Building Bazley's bound for ¹A₁′, ³E′ and ³A₂″ in two electrons on three charges 2/3 (equilateral triangle, R = 2 bohr)

Two electrons move in the continuum around fixed point charges: X(1), X(2) and X(3) form an equilateral triangle of side R, where R = 2. In atomic units Ĥ = h₁ + h₂ + 1/r₁₂, with h = −∇²/2 − (2/3)/r_X(1) − (2/3)/r_X(2) − (2/3)/r_X(3). Energies omit the Coulomb energy among the centres, 3·(4/9)/2 ≈ 0.667. The point group is D3h, with X(1) at (1.15, 0, 0), X(2) at (−0.58, 1.00, 0) and X(3) at (−0.58, −1.00, 0). In each of the sectors ¹A₁′ (totally symmetric), ³E′ (transforming like x) and ³A₂″ (transforming like z), the levels are E₀ ≤ E₁ ≤ …, with each multiplet counted once. Which configurations carry the lower bound on E₀?

Bounds are rounded outwards (lower ones down, upper ones up). Gaps and percentages come from the printed numbers.

The states of h below −0.095 are counted by the eigenvalues above 1 of its Birman–Schwinger kernel. Expanding that in 1518 Sturmians, with a bound on the rest, shows that eigenvalue number 31 is at most 0.935, so there are only 30: 7×a₁′ + 6×e′ + 4×a₂″ + 3×e″ + a₂′. Gaussian orbitals |i⟩ approximate those, and 2×e′ + e″ + 2×a₁′ + a₂″ more, marked °, allow for correlation. Bounds on their residuals prove h ≥ Σ eᵢ|i⟩⟨i| − 0.095(1 − P), where P projects on all 39. These are the main ones used below, with their radius about the centre of charge and their e:

orbital | √⟨r²⟩ | e
1a₁′ | 1.71 | −0.9690
1e′ | 2.74 | −0.5144
1a₂″ | 3.36 | −0.4127
2a₁′ | 4.74 | −0.3386
2e′ | 5.6 | −0.2341
3e′ | 6.6 | −0.2190
1e″ | 5.8 | −0.2181
3a₁′ | 5.8 | −0.2162
2a₂″ | 7.6 | −0.1960
4a₁′ | 9.4 | −0.1703
4e′ | 11 | −0.1301
3a₂″ | 9.6 | −0.1241
7a₁′ | 16 | −0.1021
4e″° | 5.5 | −0.0251
8e′° | 5.7 | −0.0193
5a₂″° | 6.2 | −0.0115
9a₁′° | 6.3 | 0.0172

Without repulsion a configuration has its bare energy, the sum of its e. A state with an electron outside P is only known to lie above −0.9690 − 0.095 = −1.0640, a ceiling on every bound from these orbitals. Bazley's projection restores part of the repulsion: by Cauchy–Schwarz, 1/r₁₂ is at least the operator that is (Q r₁₂ Q)⁻¹ on a set Q of configurations and 0 elsewhere, so that replacement lowers every level. A bound is set either by an eigenvalue of the matrix inside Q or by something left outside. Q starts from the lowest configuration. Each later step adds the lowest one outside if that holds the bound down, and otherwise the one that gains most at that step. The first few give a certificate: with their bare energies D on a diagonal and a rounded matrix M ≥ Q r₁₂ Q, completing squares in D + M⁻¹ − x leaves as many negative ones as there are eigenvalues below x. That is done with the exact M⁻¹ and shown rounded, without terms under 0.0005, and rounding M and x can leave it a little below the table's row for the same configurations. The conclusions use each table's last row, and not these short certificates.

¹A₁′ has 9·10/2 (a₁′⊗a₁′) + 8·9/2 (e′⊗e′) + 5·6/2 (a₂″⊗a₂″) + 4·5/2 (e″⊗e″) + 1·2/2 (a₂′⊗a₂′) = 107 configurations. From above, 128 correlated Gaussians give −1.4304, which leaves 0.5076 to recover from bare (1a₁′)².

added to Q | its bare energy | bound set by | E₀ ≥ | recovered
(1a₁′)² | −0.9690 − 0.9690 = −1.9380 | Q's matrix | −1.4845 | 89.3%
(1e′)² | −0.5144 − 0.5144 = −1.0288 | Q's matrix | −1.4751 | 91.2%
1a₁′ 2a₁′ | −0.9690 − 0.3386 = −1.3076 | Q's matrix | −1.4694 | 92.3%
1a₁′ 9a₁′° | −0.9690 + 0.0172 = −0.9518 | Q's matrix | −1.4649 | 93.2%
1a₁′ 4a₁′ | −0.9690 − 0.1703 = −1.1393 | Q's matrix | −1.4625 | 93.7%
1a₁′ 7a₁′ | −0.9690 − 0.1021 = −1.0711 | Q's matrix | −1.4603 | 94.1%
1e′ 8e′° | −0.5144 − 0.0193 = −0.5337 | Q's matrix | −1.4582 | 94.5%
all 107 |  | Q's matrix | −1.4442 | 97.3%

For the first three, with x = −1.474:

rows of M | rows of M⁻¹, to four decimals | diagonal of D + M⁻¹ − x
2.22  −0.50  −0.58 | 0.4781  0.0616  0.0526 | 0.0141
−0.50  3.43  0.53 | 0.0616  0.3047  −0.0271 | 0.7499
−0.58  0.53  4.65 | 0.0526  −0.0271  0.2247 | 0.3911

The quadratic form is about 0.750(v₂ + 0.082v₁ − 0.036v₃)² + 0.390(v₃ + 0.141v₁)² + 0.0013v₁². Outside Q nothing is below 1a₁′ 3a₁′ at −1.1852, so E₀ ≥ −1.474, against the table's −1.4694.

³E′ has 9·8 (a₁′⊗e′) + 8·7/2 (e′⊗e′) + 8·1 (e′⊗a₂′) + 5·4 (a₂″⊗e″) + 4·3/2 (e″⊗e″) = 134 configurations. From above, 128 correlated Gaussians give −1.1636, which leaves 0.3198 to recover from bare 1a₁′ 1e′.

added to Q | its bare energy | bound set by | E₀ ≥ | recovered
1a₁′ 1e′ | −0.9690 − 0.5144 = −1.4834 | 1a₁′ 2e′ | −1.2031 | 87.6%
1a₁′ 2e′ | −0.9690 − 0.2341 = −1.2031 | 1a₁′ 3e′ | −1.1880 | 92.4%
1a₁′ 3e′ | −0.9690 − 0.2190 = −1.1880 | Q's matrix | −1.1819 | 94.3%
1e′ 2a₁′ | −0.5144 − 0.3386 = −0.8530 | Q's matrix | −1.1782 | 95.4%
1e′ 9a₁′° | −0.5144 + 0.0172 = −0.4972 | Q's matrix | −1.1771 | 95.8%
1a₁′ 8e′° | −0.9690 − 0.0193 = −0.9883 | Q's matrix | −1.1761 | 96.1%
1e′ 4a₁′ | −0.5144 − 0.1703 = −0.6847 | Q's matrix | −1.1752 | 96.4%
all 134 |  | Q's matrix | −1.1668 | 99.0%

For the first four, with x = −1.18:

rows of M | rows of M⁻¹, to four decimals | diagonal of D + M⁻¹ − x
3.32  −0.36  −0.56  −0.59 | 0.3130  0.0172  0.0248  0.0324 | 0.0096
−0.36  5.47  0.47  0.21 | 0.0172  0.1852  −0.0120  −0.0047 | 0.1621
−0.56  0.47  6.35  0.29 | 0.0248  −0.0120  0.1608  −0.0055 | 0.1528
−0.59  0.21  0.29  5.36 | 0.0324  −0.0047  −0.0055  0.1906 | 0.5176

The quadratic form is about 0.518(v₄ + 0.063v₁ − 0.009v₂ − 0.011v₃)² + 0.162(v₂ + 0.108v₁ − 0.074v₃)² + 0.152(v₃ + 0.174v₁)² + 0.0011v₁². Outside Q nothing is below 1a₁′ 4e′ at −1.0991, so E₀ ≥ −1.18, against the table's −1.1782.

³A₂″ has 9·5 (a₁′⊗a₂″) + 8·4 (e′⊗e″) = 77 configurations. From above, 128 correlated Gaussians give −1.1036, which leaves 0.2781 to recover from bare 1a₁′ 1a₂″.

added to Q | its bare energy | bound set by | E₀ ≥ | recovered
1a₁′ 1a₂″ | −0.9690 − 0.4127 = −1.3817 | 1a₁′ 2a₂″ | −1.1650 | 77.9%
1a₁′ 2a₂″ | −0.9690 − 0.1960 = −1.1650 | Q's matrix | −1.1151 | 95.9%
1a₂″ 2a₁′ | −0.4127 − 0.3386 = −0.7513 | Q's matrix | −1.1126 | 96.8%
1e′ 1e″ | −0.5144 − 0.2181 = −0.7325 | Q's matrix | −1.1112 | 97.3%
1a₂″ 3a₁′ | −0.4127 − 0.2162 = −0.6289 | Q's matrix | −1.1107 | 97.4%
1a₁′ 5a₂″° | −0.9690 − 0.0115 = −0.9805 | Q's matrix | −1.1103 | 97.6%
1e′ 4e″° | −0.5144 − 0.0251 = −0.5395 | Q's matrix | −1.1099 | 97.7%
all 77 |  | Q's matrix | −1.1053 | 99.4%

For the first three, with x = −1.114:

rows of M | rows of M⁻¹, to four decimals | diagonal of D + M⁻¹ − x
3.70  −0.88  −0.57 | 0.2822  0.0332  0.0264 | 0.0145
−0.88  7.35  0.17 | 0.0332  0.1400  −0.0008 | 0.0890
−0.57  0.17  5.88 | 0.0264  −0.0008  0.1727 | 0.5354

The quadratic form is about 0.535(v₃ + 0.049v₁ − 0.002v₂)² + 0.0890(v₂ + 0.373v₁)² + 0.0008v₁². Outside Q nothing is below 1a₁′ 3a₂″ at −1.0931, so E₀ ≥ −1.114, against the table's −1.1126.

Taking out of the full Q every configuration with an orbital of one symmetry lowers the bounds by:

orbitals | ¹A₁′ | ³E′ | ³A₂″
a₁′ | 0.4938 (to bare (1a₁′)²) | 0.3166 (to bare 1a₁′ 1e′) | 0.2764 (to bare 1a₁′ 1a₂″)
e′ | 0.0169 | 0.3166 (to bare 1a₁′ 1e′) | 0.0031
a₂″ | 0.0053 | 0.0014 | 0.2764 (to bare 1a₁′ 1a₂″)
e″ | 0.0006 | 0.0014 | 0.0031
a₂′ | under 0.0001 | under 0.0001 | unused

The full bounds took 22 s. In the vector that attains each (uncertified), the slack comes from the projected repulsion and from replacing h by e. Those two parts reach from the unrounded bound up to that vector's own true energy, and so need not add up to the gap to the Gaussians' upper bound. That gap is also given relative to the ionization energy (the ion's ground energy, from a separate trial function, less this level's upper bound: −0.969 + 1.430 = 0.461 for ¹A₁′, −0.969 + 1.163 = 0.194 for ³E′, −0.969 + 1.103 = 0.134 for ³A₂″).

sector | leading weights | true − projected repulsion | ⟨h₁ + h₂⟩ − bare | gap
¹A₁′ | (1a₁′)² 0.930, 1a₁′ 2a₁′ 0.041, (1e′)² 0.013 | 0.4554 − 0.4399 = 0.0155 | 0.0022 | 0.0138 (3.0%)
³E′ | 1a₁′ 1e′ 0.914, 1a₁′ 3e′ 0.046, 1a₁′ 2e′ 0.020 | 0.2877 − 0.2853 = 0.0024 | 0.0019 | 0.0032 (1.6%)
³A₂″ | 1a₁′ 1a₂″ 0.821, 1a₁′ 2a₂″ 0.167, 1a₂″ 2a₁′ 0.0032 | 0.2349 − 0.2335 = 0.0014 | 0.0010 | 0.0017 (1.3%)